Bound states of a waveguide link with two leads

· · · · A ·
· · B C D ·
· E F · G H
← I · · · ↓

The lettered columns are 2, 3, 2, 3 and 3 wide, and the rows, from the top, 2, 2, 2 and 2 high. Each arrow continues its row or column to infinity. With hard walls, bound the eigenvalues λₙ of −∇² below the continuum.

Bounds are rounded outwards (lower ones down, upper ones up).

The leads are 2 and 3 wide, so the continuum's edge is π²/9 = 1.096623. Cutting off the leads and separating these pieces, with Neumann conditions on all sides that aren't entirely wall, can only lower any level that lies below the edge:

piece | size | hard on | levels/π²
A | 3×2 | left, right, top | too high: (1/3)² + (1/4)² = 25/144
BF | 3×4 | bottom, top | 0 + (1/4)² = 1/16; too high: (1/3)² + (1/4)² = 25/144
C | 2×2 | bottom, top | too high: 0 + (1/2)² = 1/4
DG | 3×4 | bottom | 0 + (1/8)² = 1/64; too high: (1/3)² + (1/8)² = 73/576
E | 2×2 | left, top | too high: (1/4)² + (1/4)² = 1/8
H | 3×2 | right, top | (1/6)² + (1/4)² = 13/144; too high: (1/2)² + (1/4)² = 5/16
I | 2×2 | right, bottom | too high: (1/4)² + (1/4)² = 1/8

With three values below 1/9, at most three levels lie there. Hard walls around ADG give 5/36, too high to show binding.

Hersch's method gives each shared border its own number p, and adds p∫ψ² over that border to the energy on one side and −p∫ψ² on the other, which changes nothing in total. Each rectangle then separates into intervals with these Robin coefficients at their ends (∞ at walls, 0 at leads), and the lettered part's energy is at least the lowest rectangle's level. The table gives each interval's two coefficients and its ground state, with rounded constants and coordinates measured within the rectangle, and adds up the exact levels, each rounded down.

cell | x ends: ground state | y ends: ground state | level ≥
A | (∞, ∞): sin(πx/3) | (−0.62, ∞): sinh(0.435(2−y)) | 1.096 − 0.189 = 0.907
B | (∞, −0.23): sin(0.312x) | (0.21, ∞): sin(0.900(2−y)) | 0.097 + 0.810 = 0.907
C | (0.23, −1.23): cosh(1.24x + 0.19) | (∞, ∞): sin(πy/2) | −1.543 + 2.467 = 0.924
D | (1.23, ∞): sin(0.846(3−x)) | (−0.04, 0.62): cos(0.434y + 0.092) | 0.716 + 0.188 = 0.904
E | (∞, −0.48): sin(0.173x) | (0.29, ∞): sin(0.936(2−y)) | 0.029 + 0.875 = 0.904
F | (0.48, ∞): sin(0.720(3−x)) | (∞, −0.21): sin(0.623y) | 0.517 + 0.387 = 0.904
G | (∞, −0.03): sin(0.504x) | (∞, 0.04): sin(0.810y) | 0.253 + 0.656 = 0.909
H | (0.03, ∞): sin(0.542(3−x)) | (0, ∞): cos(πy/4) | 0.293 + 0.616 = 0.909
I | (0, ∞): cos(πx/4) | (∞, −0.29): sin(0.538y) | 0.616 + 0.289 = 0.905

The lowest is 0.904, which is below the edge and decides nothing.

Cut each lead off. A hard wall at the cut raises the levels. A Robin wall with the coefficient κ = √(t − ε), where t is that lead's threshold, can only lower any level that lies below the energy ε. With ε at the edge, finite elements (Lehmann–Goerisch from below, Ritz from above) bracket the count:

lead kept, in widths | Robin levels ≥ | hard levels ≤ | count | time
0 | 1.129 | 1.153 | 0 | 0.4 s
1/2 | 1.131 | 1.147 | 0 | 0.5 s
3/2 | 1.122 | 1.141 | 0 | 0.6 s

So no level lies below the edge.